A ladder of bounds on the lowest ¹A₁, ³A₁ and ³B₂ levels of LiH₃⁴⁺ (triangle with a long tail, R = 1.5 bohr)

Two electrons move in the continuum around fixed nuclei: H(1), H(2) and H(3) form an equilateral triangle of side R, and Li is a distance 2R beyond H(3), on the line from the triangle's centre, where R = 1.5. In atomic units Ĥ = h₁ + h₂ + 1/r₁₂, with h = −∇²/2 − 1/r_H(1) − 1/r_H(2) − 1/r_H(3) − 3/r_Li. Energies omit the nuclear repulsion, 3·1/1.5 + 3/3 + 2·3/4.364 ≈ 4.375. The point group is C2v, with H(1) at (0, 0.75, −2.37), H(2) at (0, −0.75, −2.37), H(3) at (0, 0, −1.07) and Li at (0, 0, 1.93). In each of the sectors ¹A₁ (totally symmetric), ³A₁ and ³B₂ (transforming like y), the levels are E₀ ≤ E₁ ≤ …, with each multiplet counted once. Enclose E₀.

Bounds are rounded outwards (lower ones and ρ down, upper ones up). Percentage gaps come from the printed numbers.

The simplest bound unites the centres. With the hydrogen-like g_A = −∇²/2 − 6/r_A, h = (1/6)g_H(1) + (1/6)g_H(2) + (1/6)g_H(3) + (1/2)g_Li, so dropping the repulsion and filling each g's shells gives at least −36 for singlets (1s²) and −22.5 for triplets (1s 2s). The states of h below −0.93 are counted by the eigenvalues above 1 of its Birman–Schwinger kernel. Expanding that in 2024 Sturmians, with a bound on the rest, shows that eigenvalue number 24 is at most 0.994, so there are only 23: 11×a₁ + 5×b₂ + 5×b₁ + 2×a₂. Gaussian orbitals |i⟩ approximate those, and 3×a₁ + 2×b₂ + b₁ more allow for correlation. Bounds on their residuals prove h ≥ Σ eᵢ|i⟩⟨i| − 0.93(1 − P), where P projects on all 29. These are the main ones used below, with their radius about the centre of charge, their mean inverse distance from each kind of centre (which shows where they sit) and their e:

orbital | √⟨r²⟩ | ⟨1/r_H(1)⟩ | ⟨1/r_H(3)⟩ | ⟨1/r_Li⟩ | e
1a₁ | 2.01 | 0.23 | 0.33 | 3.00 | −5.296
2a₁ | 2.03 | 0.87 | 1.10 | 0.29 | −2.864
3a₁ | 1.96 | 0.54 | 0.62 | 0.56 | −2.226
1b₂ | 2.38 | 0.44 | 0.47 | 0.54 | −1.954
2b₂ | 2.6 | 0.60 | 0.49 | 0.48 | −1.834
4a₁ | 3.0 | 0.30 | 0.42 | 0.69 | −1.759
5a₁ | 2.7 | 0.45 | 0.63 | 0.60 | −1.741
3b₂ | 2.8 | 0.44 | 0.42 | 0.41 | −1.318
4b₂ | 4.1 | 0.25 | 0.29 | 0.31 | −1.097

¹A₁ has 14·15/2 (a₁⊗a₁) + 7·8/2 (b₂⊗b₂) + 6·7/2 (b₁⊗b₁) + 2·3/2 (a₂⊗a₂) = 157 configurations. ³A₁ has 14·13/2 (a₁⊗a₁) + 7·6/2 (b₂⊗b₂) + 6·5/2 (b₁⊗b₁) + 2·1/2 (a₂⊗a₂) = 128 configurations. ³B₂ has 14·7 (a₁⊗b₂) + 6·2 (b₁⊗a₂) = 110 configurations. Without repulsion a configuration has its bare energy, the sum of its e. A state with an electron outside P is only known to lie above −5.296 − 0.93 = −6.226, a ceiling on every bound from these orbitals. Bazley's projection restores part of the repulsion: by Cauchy–Schwarz, 1/r₁₂ is at least the operator that is (Q r₁₂ Q)⁻¹ on a set Q of configurations and 0 elsewhere, so that replacement lowers every level.

Alone in Q, a configuration is lifted by 1/⟨r₁₂⟩, which is less than its true ⟨1/r₁₂⟩, while the others stay at their bare energies. The lowest few are:

sector | configuration | bare | ⟨r₁₂⟩ | bare + 1/⟨r₁₂⟩ | ⟨1/r₁₂⟩
¹A₁ | (1a₁)² | −5.296 − 5.296 = −10.592 | 0.7296 | −9.22 | 1.87
¹A₁ | 1a₁ 2a₁ | −5.296 − 2.864 = −8.160 | 3.668 | −7.89 | 0.295
¹A₁ | 1a₁ 3a₁ | −5.296 − 2.226 = −7.522 | 2.653 | −7.15 | 0.559
¹A₁ | 1a₁ 4a₁ | −5.296 − 1.759 = −7.055 | 2.338 | −6.63 | 0.649
³A₁ | 1a₁ 2a₁ | −5.296 − 2.864 = −8.160 | 3.670 | −7.89 | 0.292
³A₁ | 1a₁ 3a₁ | −5.296 − 2.226 = −7.522 | 2.693 | −7.15 | 0.491
³A₁ | 1a₁ 4a₁ | −5.296 − 1.759 = −7.055 | 2.368 | −6.63 | 0.536
³A₁ | 1a₁ 5a₁ | −5.296 − 1.741 = −7.037 | 2.706 | −6.67 | 0.546
³B₂ | 1a₁ 1b₂ | −5.296 − 1.954 = −7.250 | 2.685 | −6.88 | 0.499
³B₂ | 1a₁ 2b₂ | −5.296 − 1.834 = −7.130 | 3.227 | −6.82 | 0.440
³B₂ | 1a₁ 3b₂ | −5.296 − 1.318 = −6.614 | 3.260 | −6.31 | 0.391
³B₂ | 1a₁ 4b₂ | −5.296 − 1.097 = −6.393 | 4.068 | −6.15 | 0.303

With Q made of all configurations of the lowest orbitals (32 s in all), each sector's first two levels are bounded as follows:

orbitals | size of Q in ¹A₁ | E₀ ≥ | E₁ ≥ | size of Q in ³A₁ | E₀ ≥ | E₁ ≥ | size of Q in ³B₂ | E₀ ≥ | E₁ ≥
1 | 1 | −9.222 | −8.160 | 0 | −8.160 | −7.522 | 0 | −7.250 | −7.130
2 | 3 | −9.221 | −7.888 | 1 | −7.888 | −7.522 | 0 | −7.250 | −7.130
3 | 6 | −9.213 | −7.880 | 3 | −7.881 | −7.124 | 0 | −7.250 | −7.130
4 | 7 | −9.212 | −7.880 | 3 | −7.881 | −7.124 | 3 | −7.130 | −6.878
6 | 10 | −9.210 | −7.880 | 4 | −7.881 | −7.124 | 6 | −6.946 | −6.629
9 | 21 | −9.180 | −7.878 | 12 | −7.879 | −7.113 | 10 | −6.945 | −6.626
13 | 38 | −9.175 | −7.878 | 25 | −7.879 | −7.111 | 23 | −6.944 | −6.624
23 | 99 | −9.166 | −7.878 | 76 | −7.878 | −7.107 | 65 | −6.941 | −6.615
26 | 124 | −9.131 | −7.877 | 98 | −7.878 | −7.105 | 94 | −6.941 | −6.602
29 | 157 | −9.025 | −7.876 | 128 | −7.877 | −7.102 | 110 | −6.940 | −6.599

For a normalized ψ of K symmetrized correlated Gaussians, λ = ⟨Ĥ⟩ is an upper bound and r = (Ĥ − λ)ψ is the residual. If λ < ρ ≤ E₁, then (Ĥ − E₀)(Ĥ − ρ) ≥ 0, which gives Temple's E₀ ≥ λ − ‖r‖²/(ρ − λ). Even with half its kinetic energy, h is certified to stay above −11.8. So with T the electrons' kinetic energy and any s > 0, Ĥ + c ≥ (T + s)/2 for c = 23.6 + s/2. Dividing the product by Ĥ + c discounts the residual's short wavelengths, and gives the weighted bound E₀ ≥ λ − μ(ρ + c)/(ρ − λ) for a certified μ ≥ 2⟨r|(T + s)⁻¹|r⟩. Both norms are rounded up far enough to cover the rounding of λ.

¹A₁ has ρ = −7.876, s = 5 and c = 26.1:

K | λ | ‖r‖² | μ | Temple's bound | weighted bound | seconds
2 | −8.675 | 35.9 | 0.395 | −53.7 | −17.685 | 0.2
4 | −8.822 | 23.0 | 0.107 | −33.2 | −10.884 | 0.2
8 | −8.861 | 12.3 | 0.0154 | −21.4 | −9.146 | 0.4
16 | −8.8673 | 5.07 | 0.00190 | −13.99 | −8.9023 | 0.9
32 | −8.86811 | 1.91 | 0.000163 | −10.80 | −8.87111 | 2.3
64 | −8.868184 | 0.751 | 1.21×10⁻⁵ | −9.626 | −8.868407 | 6.7
128 | −8.8681889 | 0.370 | 9.97×10⁻⁷ | −9.242 | −8.8682073 | 22

In the last row ρ − λ = 0.9921889, so the weighted bound subtracts 9.97×10⁻⁷·18.224/0.9921889 ≤ 0.0000184.

³A₁ has ρ = −7.102, s = 5 and c = 26.1:

K | λ | ‖r‖² | μ | Temple's bound | weighted bound | seconds
4 | −7.777 | 17.1 | 0.120 | −33.2 | −11.155 | 0.2
8 | −7.840 | 8.25 | 0.0402 | −19.1 | −8.875 | 0.4
16 | −7.862 | 5.53 | 0.00991 | −15.14 | −8.110 | 1.0
32 | −7.8670 | 2.92 | 0.00118 | −11.69 | −7.8964 | 2.2
64 | −7.86758 | 1.02 | 0.000123 | −9.20 | −7.87064 | 6.1
128 | −7.867636 | 0.368 | 1.06×10⁻⁵ | −8.349 | −7.867900 | 20
256 | −7.8676406 | 0.277 | 1.68×10⁻⁶ | −8.230 | −7.8676823 | 76

In the last row ρ − λ = 0.7656406, so the weighted bound subtracts 1.68×10⁻⁶·18.998/0.7656406 ≤ 0.0000417.

³B₂ has ρ = −6.599, s = 5 and c = 26.1:

K | λ | ‖r‖² | μ | Temple's bound | weighted bound | seconds
4 | −6.857 | 16.9 | 0.104 | −72.4 | −14.718 | 0.2
8 | −6.909 | 9.65 | 0.0273 | −38.1 | −8.627 | 0.5
16 | −6.924 | 5.91 | 0.00776 | −25.2 | −7.390 | 1.1
32 | −6.9286 | 2.70 | 0.00113 | −15.13 | −6.9955 | 2.4
64 | −6.92914 | 1.14 | 0.000130 | −10.39 | −6.93682 | 6.7
128 | −6.929190 | 0.436 | 1.48×10⁻⁵ | −8.25 | −6.930065 | 20
256 | −6.929194 | 0.269 | 4.18×10⁻⁶ | −7.744 | −6.929441 | 74

In the last row ρ − λ = 0.330194, so the weighted bound subtracts 4.18×10⁻⁶·19.501/0.330194 ≤ 0.000247.

Here are the lower bounds together. In brackets is each one's gap to the best upper bound, relative to the ionization energy (the ion's ground energy, from a separate trial function, less this level's upper bound: −5.293 + 8.868 = 3.575 for ¹A₁, −5.293 + 7.867 = 2.574 for ³A₁, −5.293 + 6.929 = 1.636 for ³B₂).

method | ¹A₁ | ³A₁ | ³B₂
united centres | −36 (759%) | −22.5 (568%) | −22.5 (952%)
bare | −10.592 (48%) | −8.160 (11%) | −7.250 (20%)
Bazley, one configuration | −9.222 (9.9%) | −7.888 (0.79%) | −7.130 (12%)
Bazley, 29 orbitals | −9.025 (4.4%) | −7.877 (0.36%) | −6.940 (0.66%)
Temple | −9.242 (10%) | −8.230 (14%) | −7.744 (50%)
weighted | −8.8682073 (0.00051%) | −7.8676823 (0.0016%) | −6.929441 (0.015%)
E₀ ∈ | [−8.8682073, −8.8681889] | [−7.8676823, −7.8676406] | [−6.929441, −6.929194]

³A₁ − ¹A₁ is in [1.0005066, 1.0005667], and the first row whose bound on ³A₁ proves that order is "bare". ³B₂ − ¹A₁ is in [1.9387479, 1.9390133], and the first row whose bound on ³B₂ proves that order is "bare". Adding at least 4.374 for the centres puts ¹A₁ above −4.495, at least 2.727 above separated ground-state Li⁺ + H⁺ + H⁺ + H⁺ (at most −(3 − 5/16)² ≤ −7.222, by a screened 1s² trial function). Adding at least 4.374 for the centres puts ³A₁ above −3.494, at least 1.506 above separated ground-state Li²⁺ + H + H⁺ + H⁺ (−9/2 − 1/2 = −5). The lowest triplet is ³A₁, as the same methods give ³B₂ ≥ −6.929441, ³B₁ ≥ −6.739 and ³A₂ ≥ −6.249. The last trial functions have these means, which are not bounds (Σ runs over the electrons, and equivalent centres are averaged):

state | kinetic energy | r₁₂ | 1/r₁₂ | Σ1/r_H(1) | Σ1/r_H(3) | Σ1/r_Li
¹A₁ | 7.263 | 0.866 | 1.564 | 0.461 | 0.672 | 5.367
³A₁ | 5.365 | 3.81 | 0.277 | 1.142 | 1.397 | 3.277
³B₂ | 5.536 | 4.15 | 0.257 | 1.011 | 0.932 | 3.256